Weighted clusters for the SU(4) Heisenberg model on a bond-depleted dice lattice, J = (1, 0.5, 0.2)

SU(4) spins, each with four colours, sit on an infinite dice lattice with 1/4 of its bonds removed. Its 2D cell has twelve sites (A, B1 to B3, C1, C2, D1 to D6), and C2(0,1) is C2 shifted by (0,1) cells. Each cell's 18 bonds form three symmetry classes:
class 1, J₁ = 1: B1–C1, B1–C2(0,1), B2–C1, B2–C2, B3–C1(1,−1), B3–C2 (making a connected net)
class 2, J₂ = 0.5: A–D1, A–D2, A–D3, A–D4, A–D5, A–D6 (making six-arm stars)
class 3, J₃ = 0.2: B1–D1, B1–D2, B2–D3(−1,0), B2–D5(−1,0), B3–D4, B3–D6 (making three-site paths)
H = Σ J Pᵢⱼ counts each bond once. Pᵢⱼ swaps two sites' colours. Bound the ground-state energy per site, e.

Bounds are rounded outwards (lower ones down, upper ones up). Gaps and percentages come from the printed numbers.

Let p₁, p₂, p₃ be the means of ⟨P⟩ over each class. Then e = 0.5 p₁ + 0.25 p₂ + 0.1 p₃. The contents of Young diagrams with at most four rows show p₁ ≥ −1 on a bond, 2p₁ + 2p₃ ≥ −3 on a four-arm star (B1, C1, D1, D2, C2(0,1)) and 6p₂ ≥ −3 on a six-arm star (A, D1, D2, D3, D4, D5, D6). Multiplying by 0.4, 0.05 and 1/24 and summing gives e ≥ −0.6750.

Any state bounds e from above. These repeat a unit along the given cell vectors, perhaps with commuting or disjoint gates on top, so that interval arithmetic can evaluate them on the infinite lattice.
optimized unit | repeated by | e ≤
twelve unentangled spins | (1,0) (0,1) | 10⁻⁶
three 8-site clusters | (1,0) (1,−2) | −0.3545
three 8-site clusters joined by five 2-site gates | (1,0) (1,−2) | −0.3969

For Anderson's cluster bound, spread one cell's total couplings, 6 for p₁, 3 for p₂ and 1.2 for p₃, over the matching terms in a cluster, to make an operator W. Averaged over its symmetry copies, ⟨W⟩ = 12e in the ground state, so e ≥ λ/12 for its lowest eigenvalue λ. The weights can be tuned, and other terms added with weights that cancel over equivalent places, since neither changes that average. These are four of 28 clusters tried with tuned weights, each the best trade-off of bound and simplicity in its size range, except III, picked as a weaker contrast:
I, B1 with its four neighbours and one further site: B1, D1, D2, A, C1, C2(0,1)
II, a class-1 bond with its five neighbours and one further site: B1, C1, D1, B2, D2, B3(−1,1), C2(0,1), A
III, B1 with its four neighbours and three further sites: B1, D1, D2, A, C1, C2(0,1), B2(0,1), B3(−1,1)
IV, an octagon with two of its ten neighbours: A, D1, B1, C1, B2, C2, B3, D4, D2, D6

The table has certified lower bounds on e, with the number of free weights in brackets. The gap is from a row's best bound to the best trial state's energy, relative to 0.6094, that state's depth below the infinite-temperature energy 0.2125.
cluster | sites | bonds by class | equal weights | tuned weights | added pair terms | added three-site terms | gap | seconds
I | 6 | 2+2+2 | −0.7455 | none free | none free | none free | 57% | <0.1
II | 8 | 4+2+2 | −0.6866 | −0.6650 (5) | −0.6556 (10) | −0.6555 (20) | 42% | 0.8
III | 8 | 4+2+2 | −0.6901 | −0.6853 (1) | none free | none free | 47% | 0.3
IV | 10 | 4+4+4 | −0.6433 | −0.6417 (3) | none free | not run | 40% | 2
On IV, tuned weights close 0.65% of the gap from −0.6433 and added pair terms none.

Number the sites of IV from 1 to 10. Each row's terms share its weight evenly.
for | terms | equal weight | mean in a ground state of that W | tuned weight
p₁ | 3–4, 6–7 | 3 | −0.925 | 2.5
p₁ | 4–5, 5–6 | 3 | −0.845 | 3.5
p₂ | 1–2, 1–8 | 1.5 | −0.735 | 1.5
p₂ | 1–9, 1–10 | 1.5 | −0.735 | 1.5
p₃ | 2–3, 7–8 | 0.6 | −0.169 | 0.6
p₃ | 3–9, 7–10 | 0.6 | −0.169 | 0.6
Equal weights let p₁ be −0.925 on 3–4 but −0.845 on the equivalent 4–5. Tuning gives these two terms the weights 1.3 and 1.8, and both means become −0.882 in a mixture of the tuned W's lowest states. For the Young diagrams [3,3,2,2], [4,2,2,2], [3,3,3,1], [4,3,2,1], [5,2,2,1], W's lowest levels are −7.6996, −7.3912, −7.2563, −7.0060, −6.5053, and no other sector goes below the least of them. With these rounded weights, interval Cholesky factorization proves W ≥ −7.6996, so e ≥ −0.6417.

So −0.6417 ≤ e ≤ −0.3969, which is 0.3969 to 0.6417 below the unentangled state's 0.
uncertified mean | optimum of cluster IV | best trial state | difference × coefficient in e
p₁ | −0.8818 | −0.5404 | 0.1707
p₂ | −0.7352 | −0.4971 | 0.0595
p₃ | −0.1693 | −0.0250 | 0.0144
The last column adds up to 0.2446, which differs from cluster IV's gap of 0.2448 owing to rounding.

Retuning cluster II, without added terms, at other values of J₂ gives these bounds, beside its uncertified means:
J₂ | e ≥ | p₁ | p₂ | p₃
−0.1 | −0.4807 | −0.82 | 0.96 | −0.25
0.1 | −0.4713 | −0.83 | −0.90 | −0.13
0.3 | −0.5665 | −0.83 | −0.98 | −0.05
0.7 | −0.7643 | −0.83 | −0.99 | −0.01
0.9 | −0.8638 | −0.83 | −1.00 | 0.001
1.3 | −1.0633 | −0.83 | −1.00 | 0.01
Used as a trial state at another J₂, the original ground state has energy e + (0.5 p₂)(J₂ − 0.5), which can't be below that row's bound. Since e ≤ −0.3969, J₂ = −0.1 gives p₂ ≤ (−0.4807 + 0.3969)/(−0.3) ≤ 0.280.